Delsarte–Yudin and Cohn–Woo three-point bounds for 24 particles on the sphere S² with the inverse-cube repulsion 1/r³

N = 24 classical particles lie on the unit sphere in ℝ³, and r is the chord between two. The energy E sums 1/r³ over all 276 pairs, and E₀ is its minimum.

Bounds are rounded outwards (lower ones down, upper ones up). The percentages that pairs and triples leave or close come from the printed bounds.

With t = x·y = 1 − r²/2, a pair has f(t) = 1/(2 − 2t)^(3/2). The zonal polynomials of S² are P₁ = t, P₂ = (3t² − 1)/2, P₃ = (5t³ − 3t)/2, P₄ = (35t⁴ − 30t² + 3)/8, P₅ = (63t⁵ − 70t³ + 15t)/8, P₆ = (231t⁶ − 315t⁴ + 105t² − 5)/16, … By the addition theorem, each structure factor S_k = 1 + (1/12) Σ_pairs P_k(t) is a sum of squares. For h = Σ c_k P_k,
E = 288 c₀ − 12 h(1) + Σ_pairs (f − h) + 12 Σ_(k≥1) c_k S_k,
so E₀ ≥ 288 c₀ − 12 h(1) if h ≤ f and c₁, c₂, … ≥ 0.

Where should h touch f? The uniform moments are ⟨t^j⟩ = 0, 1/3, 0, 1/5, 0, 1/7, 0, 1/9, … If S₁ to S_m vanished, a particle's 23 partners would have Σ t^j = 24⟨t^j⟩ − 1 = −1, 7, −1, 19/5, −1, 17/7, −1, 5/3, … up to j = m. Rule m, the Gauss or Radau quadrature for these sums, puts w partners at each root t of a polynomial. As f's derivatives are nonnegative, its Hermite interpolant there is an h ≤ f. Each has c_k ≥ 0, and proves E₀ ≥ 12 Σ w f. The last column is the rule's own 1 + Σ w P_(m+1)(t), which no real configuration can make negative. All entries are calculated from the unrounded t and w.
m | polynomial | t (w) | f(t) | lower bound | S_(m+1)
1 | 23t + 1 | −1/23 (23) | 0.3317 | 91 | −10
2 | (t + 1)(11t − 3) | −1 (5.71), 3/11 (17.29) | 0.1250, 0.5700 | 126.8 | −11
3 | 10t² + t − 3 | −3/5 (11.36), 1/2 (11.64) | 0.1747, 1.000 | 163.4 | −7.0
4 | (t + 1)(15t² − 4t − 3) | −1 (2.5), −1/3 (11.57), 3/5 (8.93) | 0.1250, 0.2296, 1.398 | 185.3 | −6.7
5 | 25t³ + 5t² − 13t − 1 | −0.792 (6.14), −0.076 (9.94), 0.668 (6.91) | 0.1473, 0.3170, 1.848 | 202.0 | −4.2
6 | (t + 1)(35t³ − 5t² − 15t + 1) | −1 (1.33), −0.621 (7.07), 0.066 (8.64), 0.698 (5.95) | 0.1250, 0.1713, 0.3916, 2.132 | 209.41 | −2.8
7 | 70t⁴ + 35t³ − 45t² − 15t + 3 | −0.891 (3.3), −0.465 (6.62), 0.146 (7.55), 0.710 (5.52) | 0.1360, 0.1994, 0.4477, 2.267 | 212.03 | 0.88
At m = 8, the rule has a root outside (−1, 1). Rule 7 has S₉ = 7.4, S₁₀ = 0.36, S₁₁ = −2.2, S₁₂ = 1.2, S₁₃ = −0.013. Imposing S_k ≥ 0 up to k = 24 gives 212.59.

For an explicit h of degree 5, round the nodes to −0.8, −0.8, −0.1, −0.1, 0.7, 0.7 (doubled where h is tangent). Calculated unrounded and shown to 3 decimals, f's divided differences are
order 0: 0.146, 0.146, 0.306, 0.306, 2.152, 2.152
order 1: 0.122, 0.229, 0.418, 2.307, 10.758
order 2: 0.152, 0.27, 2.361, 10.565
order 3: 0.169, 1.394, 10.255
order 4: 0.817, 5.908
order 5: 3.394
h = 0.146 + 0.122(t + 0.8) + 0.152(t + 0.8)² + 0.169(t + 0.8)²(t + 0.1) + 0.817(t + 0.8)²(t + 0.1)² + 3.394(t + 0.8)²(t + 0.1)²(t − 0.7)
= 0.342 + 0.298t − 0.585t² + 0.654t³ + 4.55t⁴ + 3.394t⁵
= 1.057 + 2.145 P₁ + 2.21 P₂ + 1.77 P₃ + 1.04 P₄ + 0.431 P₅.
Here f − h = (t + 0.8)²(t + 0.1)²(t − 0.7)² f⁽⁶⁾(ξ)/720 ≥ 0, h(1) = 8.65 and E₀ ≥ 200.

Could real particles follow rule 7? Call its shells A, B, C, D. The polynomials ℓ_a = Σ ℓ_ak P_k that are 1 on shell a and 0 on the others are 0.1163 − 0.432 P₁ + 0.3686 P₂ − 0.5656 P₃, 0.3397 − 0.1935 P₁ + 0.0765 P₂ + 1.3084 P₃, 0.2211 − 0.1432 P₁ − 1.2044 P₂ − 1.1193 P₃, 0.3229 + 0.7687 P₁ + 0.7594 P₂ + 0.3765 P₃. Sums of their products would be uniform averages, so a pair in shell c, at t, would carry 24 Σ ℓ_ak ℓ_bk P_k(t)/n_k − ℓ_a(1)δ_bc − ℓ_b(1)δ_ac triangles with the other sides a and b, where n_k = 1, 3, 5, 7 counts harmonics. The table uses the unrounded t and ℓ, and takes each triangle on one of its sides.
ab on c | Gram determinant | count
AA on A | −2.796 | −0.003
AB on A | −1.542 | 0.01
AC on A | −0.378 | 0.013
AD on A | 0.036 | 2.284
BB on A | −0.611 | −0.012
BC on A | 0.089 | 3.468
BD on A | 0.074 | 3.157
CC on A | 0.126 | 3.982
CD on A | −0.504 | 0.089
DD on A | −1.702 | −0.007
BB on B | 0.151 | 2.182
BC on B | 0.609 | 1.783
BD on B | 0.37 | 1.663
CC on B | 0.722 | 1.789
CD on B | 0.162 | 2.25
DD on B | −0.694 | 0.035
CC on C | 0.943 | 1.523
CD on C | 0.483 | 1.717
DD on C | 0.117 | 1.793
DD on D | 0.203 | 2.033
The count is negative for AA on A, BB on A and DD on A. The count is positive, although a negative determinant forbids the triangle, for AB on A, AC on A, CD on A and DD on B.

For three distinct particles x, y, z let u = x·y, v = x·z, p = y·z − uv and q = (1 − u²)(1 − v²). The zonal polynomials of the azimuths about x become Q₀ = 1, Q₁ = p, Q₂ = 2p² − q, Q₃ = 4p³ − 3pq, Q₄ = 8p⁴ − 8p²q + q², Q₅ = 16p⁵ − 20p³q + 5pq², … Averaged over triples, M_k[i, j] = 22⟨u^i v^j Q_k⟩ + ⟨u^(i+j) (1 − u²)^k⟩ is positive semidefinite, by the same addition theorem, and the Gram determinant requires q ≥ p². A semidefinite program adds this up to total degree D, and interval arithmetic verifies its bound.
D | moments | nearest shells t (w) with w > 0.06, uncertified | lower bound | seconds
14 | 146 | …, −0.62 (2.6), −0.42 (4.3), 0.06 (4.6), 0.25 (3.3), 0.71 (5.4) | no gain | 7.6
16 | 203 | …, 0.02 (3), 0.18 (4.1), 0.34 (0.9), 0.7 (2.5), 0.72 (2.9) | 212.77 | 11

The best of 1000 numerical descents has, numerically, the point group O and the same distances around every particle, with t from −0.962 to 0.739. Its verified energy gives 212.77 ≤ E₀ ≤ 213.90. Pairs alone leave 0.61% of the upper bound. Triples close 0% of that at D = 14 and 13.7% at D = 16, leaving 0.53%.

At D = 16 the gain over pairs (uncertified) falls to 94% without q ≥ p², 87% without M₀, 25% without M₁, 41% without M₂, 22% without M₃, 90% without M₄ and 94% without M₅. These tests don't cover the other constraints. S₁ to S₁₀ are 0, 0.00030, 0, 0.00032, 0, 0.0011, 0, 1.7, 5.7, 0.31 in the relaxed optimum (where 0 means under 10⁻⁴) and 0, 0, 0, 0.0089, 0, 0.028, 0, 2.3, 4.3, 0.78 in the trial. On the trial, the certificate's slack comes from penalized triangles (68%), the S_k (10%), M₅ (7%) and smaller terms (15%). No pair's slack can exceed the gap, so interval bounds on it show that a ground state has every r ≥ 0.44.